Masses 1 and 4 with charges 1 and 2 in a 3D trap, at coupling 0.2

In the 3D continuum (ħ = 1), with no exchange symmetry imposed,
H = p₁²/2 + p₂²/8 + r₁²/2 + r₂² + 0.4/r₁₂.
Bound the lowest energy E.

Final and intermediate bounds are rounded outwards (lower ones down, upper ones up), with their coefficients rounded in the safe direction. Gaps come from the printed bounds.

1. No repulsion. Dropping the positive repulsion leaves independent oscillators, so E ≥ (3/2)(1 + √2/2) ≥ 2.5606.

2. Tangents. By convexity in r², g/r ≥ 3g/(2d) − gr²/(2d³):
d = 1.5: 0.4/r₁₂ ≥ 0.4 − 0.119r₁₂²/2
The potential is then at least 0.4 + Σ Kᵢⱼrᵢ·rⱼ/2, with K = [0.881, 0.119; 0.119, 1.881].

3. A sum of squares. For symmetric B and the mass matrix M, Σ ‖(∇ⱼ + (Br)ⱼ)ψ‖²/(2mⱼ) ≥ 0 says that the kinetic energy plus r·BM⁻¹Br/2 is at least (3/2)Σ Bᵢᵢ/mᵢ. B = [0.93, 0.07; 0.07, 2.73] leaves
K − BM⁻¹B = [0.014875, 0.006125; 0.006125, 0.012875],
which is diagonally dominant, hence nonnegative. Dropping it, E ≥ 0.4 + (3/2)(0.93 + 2.73/4) ≥ 2.8187.

4. A Gaussian trial state. In exp(−r·Cr/20), ⟨pᵢ²⟩ = 0.15Cᵢᵢ, and each Cartesian component has the covariance 5C⁻¹. A component of rᵢⱼ has the variance σ² = 5(C⁻¹ᵢᵢ + C⁻¹ⱼⱼ − 2C⁻¹ᵢⱼ), and ⟨1/rᵢⱼ⟩ = √(2/π)/σ. Take C = [9, 1; 1, 27], whose leading minors are 9, 242, with C⁻¹ = [27, −1; −1, 9]/242.
Kinetic energy: 0.075(9 + 27/4) = 1.18125
Trap: (15/2)(27 + 2·9)/242 ≤ 1.39463
Repulsion: √(96.8/π)·(0.4/√38) ≤ 0.36019
So E ≤ 1.18125 + 1.39463 + 0.36019 ≤ 2.9361.

Result: 2.8187 ≤ E ≤ 2.9361. The gap is 31.3% of the trial energy's rise above step 1, 0.3755.

Second case. With no exchange symmetry imposed,
H = p₁²/2 + p₂²/8 + r₁²/2 + r₂² + 1/r₁₂.

1. No repulsion. Dropping the positive repulsion leaves independent oscillators, so E ≥ (3/2)(1 + √2/2) ≥ 2.560.

2. Tangents. By convexity in r², g/r ≥ 3g/(2d) − gr²/(2d³):
d = 1.6: 1/r₁₂ ≥ 0.9375 − 0.245r₁₂²/2
The potential is then at least 0.9375 + Σ Kᵢⱼrᵢ·rⱼ/2, with K = [0.755, 0.245; 0.245, 1.755].

3. A sum of squares. B = [0.86, 0.16; 0.16, 2.62] leaves
K − BM⁻¹B = [0.009, 0.0026; 0.0026, 0.0133],
which is diagonally dominant, hence nonnegative. Dropping it, E ≥ 0.9375 + (3/2)(0.86 + 2.62/4) = 3.21.

4. A Gaussian trial state. Take C = [8, 2; 2, 26], whose leading minors are 8, 204, with C⁻¹ = [26, −2; −2, 8]/204.
Kinetic energy: 0.075(8 + 26/4) = 1.0875
Trap: (15/2)(26 + 2·8)/204 ≤ 1.5442
Repulsion: √(81.6/π)·(1/√38) ≤ 0.8268
So E ≤ 1.0875 + 1.5442 + 0.8268 ≤ 3.459.

Result: 3.21 ≤ E ≤ 3.459. The gap is 27.7% of the trial energy's rise above step 1, 0.899.

Third case. With no exchange symmetry imposed,
H = p₁²/2 + p₂²/8 + r₁²/2 + r₂² + 2/r₁₂.

1. No repulsion. As in the last case.

2. Tangents. By convexity in r², g/r ≥ 3g/(2d) − gr²/(2d³):
d = 1.7: 2/r₁₂ ≥ 1.7647 − 0.408r₁₂²/2
The potential is then at least 1.7647 + Σ Kᵢⱼrᵢ·rⱼ/2, with K = [0.592, 0.408; 0.408, 1.592].

3. A sum of squares. B = [0.75, 0.3; 0.3, 2.45] leaves
K − BM⁻¹B = [0.007, −0.00075; −0.00075, 0.001375],
which is diagonally dominant, hence nonnegative. Dropping it, E ≥ 1.7647 + (3/2)(0.75 + 2.45/4) ≥ 3.808.

4. A Gaussian trial state. Take C = [7, 3; 3, 24], whose leading minors are 7, 159, with C⁻¹ = [24, −3; −3, 7]/159.
Kinetic energy: 0.075(7 + 24/4) = 0.975
Trap: (15/2)(24 + 2·7)/159 ≤ 1.7925
Repulsion: √(63.6/π)·(2/√37) ≤ 1.4794
So E ≤ 0.975 + 1.7925 + 1.4794 ≤ 4.247.

Result: 3.808 ≤ E ≤ 4.247. The gap is 26.0% of the trial energy's rise above step 1, 1.687.